Testing the textbook uncertainty estimate for a three-term power-law potential in five dimensions

(a) A particle in five dimensions has H = −∇² + V with V = r² + r − 1/r (ħ²/2m = 1). E₀ is its lowest energy. The kinetic energy here is at least (25/4)/⟨r²⟩. Let C be the minimum over s > 0 of F = 25/(4s²) + V(s). Prove or refute the claim E₀ ≥ C.
(b) As in (a), with V = 2r² + r − 1/r.
(c) As in (a), with V = 9r² + r − 1/r.

Bounds, including those on C, are rounded outwards (lower ones down, upper ones up). Gaps and percentages come from the rounded numbers as printed.

(a) The ground state has no node, so work among radial states. Here ∇²ψ = ψ″ + 4ψ′/r, with weight r⁴.

Jensen's inequality would settle it if V were convex in r², but r and −1/r are concave in it. Here F = s² + s − 1/s + 25/(4s²), and
  s²(F − 291/50) = s⁴ + s³ − 291s²/50 − s + 25/4 = s(s − 7/5)²(s + 19/5) + (143/50)(s − 96/65)² + 373/32500 ≥ 0
while F(3/2) = 9/4 + 3/2 − 2/3 + 25/9 = 211/36 < 5.862. So C is at most that, and at least 291/50 = 5.82.

The state ψ = e^(−a²r²/2) has ⟨rⁿ⁺²⟩/⟨rⁿ⟩ = (n + 5)/(2a²) and ⟨r⟩ = 8/(3√π·a), and kinetic energy 5a²/2. So ⟨H⟩ = 5a²/2 + 5/(2a²) + 8/(3√π·a) − 4a/(3√π), which has a minimum near a = 1.11, and a = 7/6 gives E₀ ≤ 245/72 + 90/49 + 16/(7√π) − 14/(9√π) < 5.652. That is less than C, so the claim is false.

A valid lower bound. For real W(r), integrating ‖ψ′ + Wψ‖² by parts gives H = A†A + U, with A = d/dr + W and U = V + div W − W², where div W = W′ + 4W/r (it is enough to treat ψ that vanish near r = 0). As A†A ≥ 0, E₀ ≥ inf U, and a number lies under U if the difference can be written with no negative term. With W = br + a, U = (1 − b²)r² + (1 − 2ab)r + 5b − a² + (4a − 1)/r, and inf U is largest near a = 0.359 and b = 1.00. For W = r + 3/8,
  div W = 5 + 3/(2r) and W² = r² + 3r/4 + 9/64
  U = r/4 + 311/64 + 1/(2r)
  r(U − 89/16) = r²/4 − 45r/64 + 1/2 = (1/4)(r − 45/32)² + 23/4096 ≥ 0
so E₀ ≥ 89/16 > 5.562.

So 5.562 ≤ E₀ ≤ 5.652, a gap of 2.9% of the kinetic energy (3.11). Numerically (uncertified) E₀ ≈ 5.6214. On the same scale the lower bound misses it by 1.9%, and the upper by 0.98%. C ≈ 5.8317 lies above the numerical E₀ by 6.8% of that scale.

(b) Jensen's inequality would settle it if V were convex in r², but r and −1/r are concave in it. Here F = 2s² + s − 1/s + 25/(4s²), and
  s²(F − 227/30) = 2s⁴ + s³ − 227s²/30 − s + 25/4 = (s − 5/4)²(2s² + 6s + 13/10) + (361/120)(s − 45/38)² ≥ 0
while F(5/4) = 25/8 + 5/4 − 4/5 + 4 = 303/40 = 7.575. So C is at most that, and at least 227/30 > 7.566.

The state ψ = e^(−a²r²/2) has ⟨rⁿ⁺²⟩/⟨rⁿ⟩ = (n + 5)/(2a²) and ⟨r⟩ = 8/(3√π·a), and kinetic energy 5a²/2. So ⟨H⟩ = 5a²/2 + 5/a² + 8/(3√π·a) − 4a/(3√π), which has a minimum near a = 1.28, and a = 4/3 gives E₀ ≤ 40/9 + 45/16 + 2/√π − 16/(9√π) < 7.383. That is less than C, so the claim is false.

A valid lower bound. With W = br + a, U = (2 − b²)r² + (1 − 2ab)r + 5b − a² + (4a − 1)/r, and inf U is largest near a = 0.297 and b = 1.41. For W = 141r/100 + 3/10,
  div W = 141/20 + 6/(5r) and W² = 19881r²/10000 + 423r/500 + 9/100
  U = 119r²/10000 + 77r/500 + 174/25 + 1/(5r)
  r(U − 293/40) = 119r³/10000 + 77r²/500 − 73r/200 + 1/5 = (r − 1)²(119r/10000 + 2071/40000) + (5041/40000)(r − 77/71)² ≥ 0
so E₀ ≥ 293/40 = 7.325.

So 7.325 ≤ E₀ ≤ 7.383, a gap of 1.4% of the kinetic energy (4.12). Numerically (uncertified) E₀ ≈ 7.3534. On the same scale the lower bound misses it by 0.69%, and the upper by 0.72%. C ≈ 7.5734 lies above the numerical E₀ by 5.3% of that scale.

(c) Jensen's inequality would settle it if V were convex in r², but r and −1/r are concave in it. Here F = 9s² + s − 1/s + 25/(4s²), and
  s²(F − 59/4) = 9s⁴ + s³ − 59s²/4 − s + 25/4 = (s − 7/8)²(9s² + 67s/4 + 363/64) + 2(s − 499/512)² + 1015/131072 ≥ 0
while F(7/8) = 441/64 + 7/8 − 8/7 + 400/49 = 46369/3136 < 14.787. So C is at most that, and at least 59/4 = 14.75.

The state ψ = e^(−a²r²/2) has ⟨rⁿ⁺²⟩/⟨rⁿ⟩ = (n + 5)/(2a²) and ⟨r⟩ = 8/(3√π·a), and kinetic energy 5a²/2. So ⟨H⟩ = 5a²/2 + 45/(2a²) + 8/(3√π·a) − 4a/(3√π), which has a minimum near a = 1.80, and a = 7/4 gives E₀ ≤ 245/32 + 360/49 + 32/(21√π) − 7/(3√π) < 14.547. That is less than C, so the claim is false.

A valid lower bound. With W = br + a, U = (9 − b²)r² + (1 − 2ab)r + 5b − a² + (4a − 1)/r, and inf U is largest near a = 0.250 and b = 2.95. For W = 59r/20 + 1/4,
  div W = 59/4 + 1/r and W² = 3481r²/400 + 59r/40 + 1/16
  U = 119r²/400 − 19r/40 + 235/16
  U − 6901/476 = 119r²/400 − 19r/40 + 361/1904 = (119/400)(r − 95/119)² ≥ 0
so E₀ ≥ 6901/476 > 14.497.

So 14.497 ≤ E₀ ≤ 14.547, a gap of 0.62% of the kinetic energy (8.07). Numerically (uncertified) E₀ ≈ 14.5209. On the same scale the lower bound misses it by 0.30%, and the upper by 0.32%. C ≈ 14.7837 lies above the numerical E₀ by 3.3% of that scale.